A two-dimensional donor with Rashba coupling, in an in-plane Zeeman field

In effective atomic units, H = ½p² + 1.5(σ_xp_y − σ_yp_x) − 0.25σ_x − 1/r, with Pauli matrices σ. Enclose E, the lowest level with even parity under x → −x combined with σ_x, in the 2D continuum.

Bounds are rounded outwards (lower ones down, upper ones up). Gaps and percentages come from the printed numbers.

Without the attraction, H₀ has the lowest band ½p² − √((1.5p_y − 0.25)² + (1.5p_x)²). At its minimum the spin lies along the field, and the energy is E₀ = −1.5²/2 − 0.25 = −1.375. Below, a label (m, spin) stands for its normalized projection on the mirror sector, so that m = 0 with ↑ has the spinor (|↑⟩ + |↓⟩)/√2.

Absorbing the coupling into a matrix gauge field costs at most (2.25 + 2.25)/2, so the diamagnetic inequality gives E ≥ −2 − 2.25 − 0.25 = −4.5. Giving 0.285p² to the attraction puts its lowest level in this sector, n = 1/2, at −2/0.57. Then the band of H₀ − 0.285p² starts at −1.5²/0.86 − 0.25 = −493/172. Together, E ≥ −6.376. From above, the trial function e^(−λr) with n, m, spin = 1/2, 0, ↑ has ⟨H⟩ = 0.5λ² − 2λ − 0.25, and λ = 2 gives E ≤ −2.25.

To prove E ≥ ε, show that H − ε has no negative eigenvalue. For a share t of the kinetic energy, write H − ε = [t(p² + λ²)/2 − 1/r] + W. The bracket is diagonal in the Sturmians, which are Coulomb functions with the common exponent λ and ⟨1/r⟩ = 1. Its entries are tλn − 1, with n = radial nodes + |m| + ½, so only the first few are negative. If W ≥ 0, then W ≥ WP(PWP)⁻¹PW for any projector P (Aronszajn), and with P on a few Sturmians that leaves a finite matrix. For one function φ, with w = ⟨s, Wφ⟩ on each Sturmian s, the determinant changes sign, so that one negative eigenvalue is lifted, if ⟨φ, Wφ⟩ + Σw²/(tλn − 1) < 0. Sturmians left out of a table have w = 0.

Take t = 0.46, λ = 3 and ε = −4.41. Then the band of H₀ − 0.23p² starts at −1.5²/1.08 − 0.25 = −7/3. That is at least ε + tλ²/2 = −2.34, so W ≥ 0. For the single Sturmian φ with n, m, spin = 1/2, 0, ↑,
  Wφ = [0.81/r − 0.09 + 1.5(σ_xp_y − σ_yp_x) − 0.25σ_x]φ.
The table has each operator's element between s and φ at λ = 1. By scaling, w is their sum with the weights −0.09/3 = −0.03, 1.5 and −0.25/3 ≈ −0.083333, plus 0.81 for s = φ.
s (n, m, spin) | overlap | σ_xp_y − σ_yp_x | σ_x | w | tλn − 1 | w²/(tλn − 1)
1/2, 0, ↑ | 1/2 | 0 | 1/2 | 0.7533 | −0.31 | −1.831
3/2, 0, ↑ | −1/2 | 0 | −1/2 | 0.05667 | 1.07 | 0.0030
3/2, 1, ↓ | 0 | √2/2 | 0 | 1.061 | 1.07 | 1.052
The last column and ⟨φ, Wφ⟩ = 0.7533 add up to −0.023 < 0. That lifts the bracket's only negative entry, so E ≥ −4.41.

A mixture φ = Σ c·s does better, at t = 0.41, λ = 3 and ε = −4.08. Then the band of H₀ − 0.205p² starts at −1.5²/1.18 − 0.25 = −509/236. That covers ε + tλ²/2 = −2.235. With ⟨X⟩ for ⟨s, Xφ⟩ at λ = 3,
  w = ⟨s, Wφ⟩ = 1.77·n·c − 0.42⟨1⟩ + 1.5⟨σ_xp_y − σ_yp_x⟩ − 0.25⟨σ_x⟩.
s (n, m, spin) | c | ⟨1⟩ | ⟨σ_xp_y − σ_yp_x⟩ | ⟨σ_x⟩ | w | tλn − 1 | w²/(tλn − 1)
1/2, 0, ↑ | 20 | 3.50000 | −4.94975 | 3.50000 | 7.9304 | −0.385 | −163.35
3/2, 0, ↑ | −1 | −3.5000 | 0 | −3.5000 | −0.31000 | 0.845 | 0.114
3/2, 1, ↑ | 0 | 0 | 0 | −3.5000 | 0.87500 | 0.845 | 0.906
3/2, 1, ↓ | −7 | −3.50000 | 14.8492 | 0 | 5.1588 | 0.845 | 31.495
5/2, 0, ↑ | −1 | −0.50000 | 4.9497 | −0.50000 | 3.3346 | 2.075 | 5.3588
5/2, 1, ↑ | 0 | 0 | 0 | 2.0207 | −0.50518 | 2.075 | 0.123
5/2, 1, ↓ | 0 | 2.02073 | −1.22474 | 0 | −2.6858 | 2.075 | 3.4764
7/2, 0, ↑ | 0 | 0.50000 | 0 | 0.50000 | −0.33500 | 3.305 | 0.0340
7/2, 1, ↓ | 0 | 0 | −1.73205 | 0 | −2.5981 | 3.305 | 2.0424
Here Σ cw = 119.5 and the last column sums to −119.8. Their total is negative, so E ≥ −4.08.

Now P takes all Sturmians with n ≤ N. The upper bound is Rayleigh–Ritz's in the same shells, with its own λ, and both are checked in interval arithmetic.
N | functions | λ | t | lower | upper | gap/binding | seconds, given λ
1/2 | 1 | 2.9 | 0.48 | −4.44 | −2.2 | 0.85 | 0.009
3/2 | 4 | 2.8 | 0.45 | −4.071 | −3.90 | 0.065 | 0.009
5/2 | 9 | 2.8 | 0.44 | −4.0245 | −4.002 | 0.0085 | 0.009
9/2 | 25 | 2.8 | 0.44 | −4.017534 | −4.01729 | 9.2e-5 | 0.01
13/2 | 49 | 2.8 | 0.44 | −4.0174598 | −4.0174574 | 9.1e-7 | 0.01
λ and t are only roughly tuned in each row, so a row can do worse than an earlier bound. The binding energy obeys 2.6424574 ≤ E₀ − E ≤ 2.6424598, and relative gaps use its lower end. The earlier lower bounds fall short of the best upper one by 18% (diamagnetic inequality), 89% (shared kinetic energy), 15% (one-function projection) and 2.4% (mixture).

Perturbation theory from −2 adds −0.25 at first order, and −2.25 (|m| = 1) at second order. Its total, −4.500, is below the best lower bound by 18% of the binding energy.

Keeping only the lowest angular momenta, at N = 9/2 and the same λ, with t searched afresh:
max abs(m) | its weight in ψ at N = 13/2 (uncertified) | lower | upper
0 | 0.7336 | −4.34 | −2.2
1 | 0.2659 | −4.01799 | −4.0156
2 | 4.4e-4 | −4.017534 | −4.01729
3 | 5.2e-7 | −4.017534 | −4.01729

The best Ritz function's moments (uncertified), with the first trial's in brackets, are ⟨1/r⟩ ≈ 4.45 (4.00), ⟨r⟩ ≈ 0.431 (0.500), ⟨σ_xp_y − σ_yp_x⟩ ≈ −2.13 (0) and ⟨σ_x⟩ ≈ 0.772 (1.00).

Other levels, bounded the same way:
sector | level | lower | upper | level − E ≥ | ≤
odd mirror parity | 1 | −3.6583 | −3.6582 | 0.3591 | 0.3593

Varying the Zeeman field:
Zeeman field | E₀ | binding at least | at most
0 | −1.125 | 2.7053 | 2.7056
0.125 | −1.25 | 2.6722 | 2.6725
0.25 | −1.375 | 2.6424 | 2.6425
0.5 | −1.625 | 2.5901 | 2.5904
1 | −2.125 | 2.5089 | 2.5090